Bottom of the lowest band, from local energies, in a hexagonal lattice with plane group p3m1

A particle in the infinite continuum has H = −∇² + V, where

V = −0.6 C₁ − 0.4 C₂
C₁ = cos(2x − y) + cos(x − 2y) + cos(x + y)
C₂ = sin 2x − sin 2y − sin(2x − 2y)

The coordinates are the phases bᵢ·r of the cell's reciprocal basis, so ∇² = ∂x² + ∂x∂y + ∂y², with energies in units of ħ²b₁²/2m. Reciprocal vectors G = (h, j) have integer entries, and |G|² = h² + hj + j². Bound the least energy E₀, which is measured from V's mean.

Bounds are rounded outwards (lower ones down, upper ones up). Percentages come from the printed numbers.

Term by term V ≥ −(0.6×3 + 0.4×3) = −3, and subdividing the cell proves V ≥ v = −2.84. To improve on E₀ ≥ −2.84, write H = (∇ + ∇S)†·(∇ + ∇S) + ε, with S real and periodic. Here ε = V + ∇²S − |∇S|² is the local energy of exp(−S). The first term is nonnegative and annihilates exp(−S), so min ε ≤ E₀ ≤ max ε (Barta).

Build S from C₁ and C₂. Each symmetrized wave C below has −∇²C = tC, so its coefficient in ∇Cᵢ·∇Cⱼ is that in CᵢCⱼ times (tᵢ + tⱼ − t)/2.

wave | t | size at most
C₁ | 3 | 3
C₂ | 4 | 3
C₃ = sin x − sin y − sin(x − y) | 1 | 3
C₄ = cos 2x + cos 2y + cos(2x − 2y) | 4 | 3
C₅ = sin(3x − 2y) − sin(3x − y) + sin(2x − 3y) − sin(2x + y) − sin(x − 3y) + sin(x + 2y) | 7 | 6
C₆ = cos 3x + cos 3y + cos(3x − 3y) | 9 | 3
C₇ = cos(4x − 2y) + cos(2x − 4y) + cos(2x + 2y) | 12 | 3
C₈ = sin(4x − 3y) − sin(4x − y) + sin(3x − 4y) − sin(3x + y) − sin(x − 4y) + sin(x + 3y) | 13 | 6
C₉ = cos 4x + cos 4y + cos(4x − 4y) | 16 | 3

C₁² = 3/2 + C₁ + C₆ + (1/2) C₇, so |∇C₁|² = 9/2 + (3/2) C₁ − (3/2) C₆ − (3/2) C₇
C₁C₂ = −C₃ + (1/2) C₅ − (1/2) C₈, so ∇C₁·∇C₂ = −3 C₃ + (3/2) C₈
C₂² = 3/2 − C₄ + C₇ − (1/2) C₉, so |∇C₂|² = 6 − 2 C₄ − 2 C₇ + 2 C₉

For S = s₁C₁ + s₂C₂, ε has mean −4.5 s₁² − 6 s₂², and its terms include C₁ times −0.6 − 3 s₁ − 1.5 s₁² and C₂ times −0.4 − 4 s₂.

The coefficients −0.2 and −0.1 would make ∇²S cancel V. Tuned for a term-by-term estimate, S = −0.15 C₁ − 0.1 C₂ gives
ε = −0.16125 − 0.18375 C₁ + 0.09 C₃ + 0.02 C₄ + 0.03375 C₆ + 0.05375 C₇ − 0.045 C₈ − 0.02 C₉.
The waves add up to at most 1.4738 in size, so E₀ ≥ −1.636.

Tuned for the true minimum, S = −0.22 C₁ − 0.045 C₂ gives
ε = −0.22995 − 0.0126 C₁ − 0.22 C₂ + 0.0594 C₃ + 0.00405 C₄ + 0.0726 C₆ + 0.07665 C₇ − 0.0297 C₈ − 0.00405 C₉.
At (π, π/2), ε ≈ −0.646, and subdivision proves −0.728 ≤ ε ≤ 0.76 everywhere.

Since min ε is concave in S, it can be maximized numerically, and then proved by subdivision. The listed waves join S in order of their terms' sizes in the last ε above. The shortfall is measured from the upper end of −0.3499 ≤ E₀ ≤ −0.3498, which Ritz's method and a Schur complement give in 501 fully symmetric functions (the ground state is positive, so it has that symmetry).

waves in S | rounded coefficients of C₁, C₂ | E₀ ≥ | relative shortfall | time
C₁ and C₂ | −0.22, −0.045 | −0.728 | 108% | 21 ms
+ C₆, C₇ | −0.23, −0.068 | −0.600 | 72% | 25 ms
+ C₃, C₄, C₈ | −0.19, −0.066 | −0.491 | 40% | 64 ms
+ C₅, C₉ | −0.18, −0.076 | −0.451 | 29% | 60 ms
+ 9 more from the previous row's ε | −0.20, −0.083 | −0.400 | 14% | 0.2 s
+ 18 more from the previous row's ε | −0.20, −0.085 | −0.386 | 10% | 3.2 s

Add one wave to C₁ and C₂ and optimize again, for six of the seven others. C₃ with a rounded coefficient of 0.20 gives E₀ ≥ −0.642 (removing 23% of the shortfall), C₆ with 0.011 gives −0.652 (20%), C₇ with 0.0096 gives −0.669 (16%) and C₈ with −0.0073 gives −0.603 (33%). C₄ and C₉ each remove little or nothing.

Second-order perturbation theory gives −0.6²×(3/2)/3 − 0.4²×(3/2)/4 ≈ −0.2400, which is provably too high, by about 31% of |E₀|.